An electron in a nanocrystal of cubic symmetry with 38 facets

In nm, the crystal is cut out by x ≤ 3, x + y + z ≤ 6 and 2x + y ≤ 8, with their images under every permutation and sign change of x, y and z. Bound the lowest eigenvalue λ of the continuum −∇² with hard walls, and the confinement energy 38.1λ/m meV for an effective mass of m = 0.2 electron masses.

Bounds are rounded outwards (lower ones down, upper ones up). Gaps, percentages and energies in meV come from the printed bounds.

facet | copies | corners | area | distance from (0, 0, 0) | copies×area/distance
x = 3 | 6 | (3, −2, −1), (3, −1, −2), (3, 1, −2), (3, 2, −1), (3, 2, 1), (3, 1, 2), (3, −1, 2), (3, −2, 1) | 14 | 3 | 28
x + y + z = 6 | 8 | (3, 2, 1), (8/3, 8/3, 2/3), (2, 3, 1), (1, 3, 2), (2/3, 8/3, 8/3), (1, 2, 3), (2, 1, 3), (8/3, 2/3, 8/3), (3, 1, 2) | 7√3/2 | 2√3 | 14
2x + y = 8 | 24 | (3, 2, −1), (8/3, 8/3, −2/3), (8/3, 8/3, 2/3), (3, 2, 1) | 5√5/9 | 8√5/5 | 25/3

The volume is 84 + 56 + 320/9 = 1580/9, and a ball of that volume has a lower level (Faber–Krahn), so λ ≥ 0.8179. A trial state that is constant on scaled copies of the surface gives λ ≤ π²Σ(area/distance)/(3×volume) ≈ π²×50.333/(3×175.56), at most 0.9433.

The section at height z or −z has the area S = 104/3 for 0 ≤ z ≤ 2/3, 32 + 8z − 6z² for 2/3 ≤ z ≤ 1, 36 − 2z² for 1 ≤ z ≤ 2, 56 − 16z + z² for 2 ≤ z ≤ 8/3 and 56 − 8z − 2z² for 8/3 ≤ z ≤ 3. By Faber–Krahn in the plane it costs at least V = (2.4048255…)²π/S, so the lowest level of −f″ + Vf is a lower bound. With each slab's least V, integrate −f″ + Vf = 0.819f downwards from f(3) = 0:

down to z | largest S | V ≥ | −f′/f
2.8 | 17.92 | 1.01 | 5.01
2.6 | 21.16 | 0.858 | 2.51
2.4 | 23.36 | 0.777 | 1.66
2.2 | 25.64 | 0.708 | 1.23
2 | 28.00 | 0.648 | 0.960
1.8 | 29.52 | 0.615 | 0.771
1.6 | 30.88 | 0.588 | 0.627
1.4 | 32.08 | 0.566 | 0.512
1.2 | 33.12 | 0.548 | 0.415
1 | 34.00 | 0.534 | 0.330
0.8 | 34.56 | 0.525 | 0.254
0.6 | 34.67 | 0.524 | 0.186
0.4 | 34.67 | 0.524 | 0.122
0.2 | 34.67 | 0.524 | 0.061
0 | 34.67 | 0.524 | 0.0020

With no node and f still growing at the middle, λ ≥ 0.819. Among states even under x → −x, y → −y and z → −z, Liu's Crouzeix–Raviart bound (14724 faces) puts the first two levels above 0.818 and 2.6. Given the second, Lehmann–Goerisch turns each Ritz upper bound into a lower one, here with polynomials on 192 tetrahedra:

degree | functions | lower | upper | gap/upper | time
2 | 250 | 0.8567 | 0.8651 | 0.97% | 50 ms
3 | 846 | 0.85926 | 0.85987 | 0.071% | 0.1 s
4 | 2012 | 0.85943 | 0.85960 | 0.020% | 0.4 s
6 | 6822 | 0.859495 | 0.859521 | 0.0030% | 2.0 s

With 0.859495 ≤ λ ≤ 0.859521, the energy is 163.733 to 163.739 meV, of which Faber–Krahn proves 95% and the slices 95%. The lowest level that is odd under x → −x lies in [1.74122, 1.74176], by the same method, so it is 167.96 to 168.08 meV higher.